A particle in a wavy disc with the harmonics 1, 2 and 4

A hard wall follows (0.6ρ cos t, ρ sin t), with ρ = 1 + 0.3 cos t + 0.15 cos 2t − 0.05 cos 4t. Bound the lowest eigenvalue λ of the continuum −∇² inside.

Bounds, including those on the sums u and v, are rounded outwards (lower ones down, upper ones up). Percentages come from the printed bounds.

The area is 0.6345π, so Faber–Krahn gives λ ≥ 9.114. In polar coordinates, these two sums solve −∇²ψ = k²ψ exactly, for k = 3.02 and 3.21:

u = J₀(3.02r) + 0.73 J₁(3.02r) cos θ − 0.45 J₂(3.02r) cos 2θ − 0.22 J₃(3.02r) cos 3θ − 0.43 J₄(3.02r) cos 4θ
v = J₀(3.21r) + 0.79 J₁(3.21r) cos θ − 0.24 J₂(3.21r) cos 2θ − 0.23 J₃(3.21r) cos 3θ − 0.53 J₄(3.21r) cos 4θ

Along the part of the wall that symmetry doesn't repeat, with each term rounded to three decimals and left out if that gives zero:

t | r, θ | u on the wall | v on the wall
0° | 0.840, 0.0° | −0.067 + 0.356 − 0.203 − 0.049 − 0.033 = 0.004 | −0.141 + 0.350 − 0.113 − 0.058 − 0.050 = −0.012
15° | 0.885, 24.1° | −0.131 + 0.300 − 0.140 − 0.017 + 0.004 = 0.016 | −0.202 + 0.285 − 0.077 − 0.020 + 0.006 = −0.008
30° | 0.981, 43.9° | −0.247 + 0.186 − 0.008 + 0.044 + 0.054 = 0.029 | −0.306 + 0.161 − 0.004 + 0.051 + 0.080 = −0.018
45° | 1.041, 59.0° | −0.305 + 0.107 + 0.103 + 0.073 + 0.036 = 0.014 | −0.353 + 0.083 + 0.054 + 0.084 + 0.053 = −0.079
60° | 1.008, 70.9° | −0.275 + 0.077 + 0.172 + 0.059 − 0.014 = 0.019 | −0.329 + 0.064 + 0.091 + 0.068 − 0.021 = −0.127
75° | 0.903, 80.9° | −0.154 + 0.050 + 0.202 + 0.026 − 0.034 = 0.090 | −0.223 + 0.047 + 0.110 + 0.031 − 0.051 = −0.086
90° | 0.800, 90.0° | −0.006 + 0.195 − 0.028 = 0.161 | −0.082 + 0.109 − 0.043 = −0.016
105° | 0.751, 99.1° | 0.073 − 0.063 + 0.174 − 0.018 − 0.018 = 0.148 | −0.003 − 0.065 + 0.099 − 0.021 − 0.028 = −0.018
120° | 0.733, 109.1° | 0.102 − 0.132 + 0.141 − 0.031 − 0.005 = 0.075 | 0.027 − 0.137 + 0.080 − 0.037 − 0.007 = −0.074
135° | 0.691, 121.0° | 0.174 − 0.214 + 0.079 − 0.031 + 0.009 = 0.017 | 0.100 − 0.225 + 0.045 − 0.038 + 0.014 = −0.104
150° | 0.606, 136.1° | 0.323 − 0.306 − 0.005 − 0.015 + 0.011 = 0.008 | 0.256 − 0.330 − 0.003 − 0.018 + 0.016 = −0.079
165° | 0.517, 155.9° | 0.477 − 0.377 − 0.074 + 0.005 + 0.001 = 0.032 | 0.421 − 0.415 − 0.044 + 0.006 + 0.001 = −0.031
180° | 0.480, 180.0° | 0.540 − 0.402 − 0.099 + 0.012 − 0.004 = 0.047 | 0.489 − 0.445 − 0.058 + 0.015 − 0.007 = −0.006

A fine grid with a bound on the second derivative proves u ≥ 0.0040 and v ≤ −0.0051 on the whole wall. As v(0) = 1, a nodal domain of v lies inside, so λ ≤ 3.21² = 10.3041. If u were negative somewhere inside, that nodal domain would have the level 3.02², and so by Faber–Krahn an area of at least 0.6340π. For r ≤ 0.05, |Jₘ(x)| ≤ (x/2)ᵐ/m! gives u ≥ J₀(0.151) − 0.057 > 0. The remaining area 0.632π is too small. So u is positive, and by Barta λ ≥ 3.02² = 9.1204. Linear programs for the coefficients, which must leave a margin for the gaps in the grid, give:

highest order | lower | upper | gap/upper | time
0 | 5.32 | none found | – | 0.2 s
1 | 7.1 | 12.5 | 43% | 0.3 s
2 | 8.4 | 11.1 | 24% | 0.3 s
4 | 9.2 | 10.3 | 11% | 0.5 s
7 | 9.57 | 9.88 | 3.1% | 0.7 s
11 | 9.67 | 9.78 | 1.1% | 1.0 s
17 | 9.696 | 9.754 | 0.59% | 1.7 s

The best lower bound, 9.696, beats Faber–Krahn by 6.4%.